Seven quantum particles joined as a network of 11 bonds: bounds from springs

Seven distinguishable particles of mass 1 move in the three-dimensional continuum at zero total momentum. They are bonded along 12, 14, 15, 17, 23, 34, 35, 46, 47, 56, 67, and H = Σpᵢ²/2mᵢ + Σ_bonds v(r), with ħ = 1. Bound the ground-state energy E for v = −1/r and v = r.

Bounds are rounded outwards (lower ones down, upper ones up), and the constants in their formulas in the safe direction. Percentages come from the printed numbers.

If the kinetic energy is at least Σap², with each p conjugate to its bond, then E is at least the sum of the lowest levels e(a) of ap² + v. The naive split divides each particle's 1/2m equally among its bonds. Any springs kr²/2 on the bonds give a split that wastes nothing: if their ground state has ⟨r²⟩ = (3/2)D on a bond, then a = kD²/2 and p = Σₗ⟨rₗ·r⟩pₗ/⟨r²⟩ (optimized Hall–Post). In the tables D, a and e are rounded down in turn, and sums count each bond of a row. For k = 1 the normal modes' z = ω² solve z⁶ − 22z⁵ + 195z⁴ − 890z³ + 2200z² − 2780z + 1393 = 0, and are 1.51, 2.54, 3.40, 3.69, 4.67, 6.19, so Σω = ΣD ≈ 11.24.
bonds | naive a | D | a
12 | 1/8 + 1/4 = 3/8 | 1.100265 | 0.605291
14 | 1/8 + 1/8 = 1/4 | 0.930214 | 0.432649
15 | 1/8 + 1/6 = 7/24 | 1.001039 | 0.501039
17 | 1/8 + 1/6 = 7/24 | 0.992316 | 0.492345
23 | 1/4 + 1/6 = 5/12 | 1.124086 | 0.631784
34 | 1/6 + 1/8 = 7/24 | 1.019886 | 0.520083
35 | 1/6 + 1/6 = 1/3 | 1.050872 | 0.552165
46 | 1/8 + 1/6 = 7/24 | 0.978245 | 0.478481
47 | 1/8 + 1/6 = 7/24 | 0.962358 | 0.463066
56 | 1/6 + 1/6 = 1/3 | 1.053847 | 0.555296
67 | 1/6 + 1/6 = 1/3 | 1.023889 | 0.524174

For v = −1/r, scaling gives e(a) = −0.25/a. The best springs obey k ∝ 1/D^(3/2), solved by iteration (0.06 s) and rounded.
bond | naive e | e at k = 1 | tuned k | D | a | e
12 | −0.6667 | −0.4131 | 0.59 | 1.3902 | 0.5701 | −0.4386
14 | −1.0000 | −0.5779 | 1 | 0.9793 | 0.4795 | −0.5214
15 | −0.8572 | −0.4990 | 0.81 | 1.1262 | 0.5136 | −0.4868
17 | −0.8572 | −0.5078 | 0.9 | 1.0533 | 0.4992 | −0.5009
23 | −0.6000 | −0.3958 | 0.55 | 1.4568 | 0.5836 | −0.4284
34 | −0.8572 | −0.4807 | 0.77 | 1.1668 | 0.5241 | −0.4771
35 | −0.7500 | −0.4528 | 0.7 | 1.2427 | 0.5405 | −0.4626
46 | −0.8572 | −0.5225 | 0.91 | 1.0451 | 0.4969 | −0.5032
47 | −0.8572 | −0.5399 | 0.97 | 1.0011 | 0.4860 | −0.5145
56 | −0.7500 | −0.4503 | 0.74 | 1.1968 | 0.5299 | −0.4718
67 | −0.7500 | −0.4770 | 0.83 | 1.1070 | 0.5085 | −0.4917
Summing over bonds gives E ≥ −8.8027 (naive), −5.3168 (k = 1) and −5.2970 (tuned k). Parabolas α + 0.0993 kr²/2 that touch v lie above it, so envelope theory gives Σα + (3/2)Σω ≤ −7.0596 + 14.9344 × √0.0993, and E ≤ −2.3534. A Gaussian with variances sD has ⟨H⟩ ≤ 3.7336/s − 8.1931/√s, so E ≤ −4.4947 at s = 0.831. Write it as exp(−ρ²/4s). Any function of this hyperradius ρ sees at most −0.82969∇² − 33.288/ρ in 18 dimensions, the operator that reproduces those terms, so E ≤ −4.6212.
Thus −5.2970 ≤ E ≤ −4.6212. Relative to the best upper bound, the three splits fall short by 90%, 15% and 15%, and the envelope misses by 49%. Tuning the springs closes 3% of the gap left at k = 1.

For v = r, scaling gives e(a) ≥ 2.3381 a^(1/3). The best springs obey k ∝ 1/√D, solved by iteration (0.06 s) and rounded.
bond | naive e | e at k = 1 | tuned k | D | a | e
12 | 1.686 | 1.97780 | 0.9 | 1.152681 | 0.597903 | 1.96972
14 | 1.472 | 1.76837 | 1 | 0.942126 | 0.443800 | 1.78344
15 | 1.550 | 1.85703 | 0.96 | 1.026211 | 0.505492 | 1.86252
17 | 1.550 | 1.84623 | 0.97 | 1.008791 | 0.493564 | 1.84775
23 | 1.746 | 2.00625 | 0.89 | 1.183094 | 0.622871 | 1.99677
34 | 1.550 | 1.88027 | 0.95 | 1.048151 | 0.521844 | 1.88239
35 | 1.621 | 1.91816 | 0.93 | 1.087810 | 0.550248 | 1.91594
46 | 1.550 | 1.82873 | 0.97 | 0.996601 | 0.481708 | 1.83283
47 | 1.550 | 1.80888 | 0.98 | 0.975532 | 0.466314 | 1.81310
56 | 1.621 | 1.92178 | 0.93 | 1.086268 | 0.548689 | 1.91413
67 | 1.621 | 1.88518 | 0.95 | 1.046758 | 0.520458 | 1.88072
Summing over bonds gives E ≥ 17.517 (naive), 20.69868 (k = 1) and 20.69931 (tuned k). Parabolas α + 0.795 kr²/2 that touch v lie above it, so envelope theory gives Σα + (3/2)Σω ≤ 7.305 + 16.397 × √0.795, and E ≤ 21.926. A Gaussian with variances sD has ⟨H⟩ ≤ 4.09912/s + 17.9804 √s, so E ≤ 20.759 at s = 0.592. Functions of its hyperradius see at most −0.910916∇² + 4.29727 ρ in 18 dimensions, so E ≤ 20.746.
Thus 20.69931 ≤ E ≤ 20.746. Relative to the best upper bound, the three splits fall short by 16%, 0.23% and 0.23%, and the envelope misses by 5.7%. Tuning the springs closes 1% of the gap left at k = 1.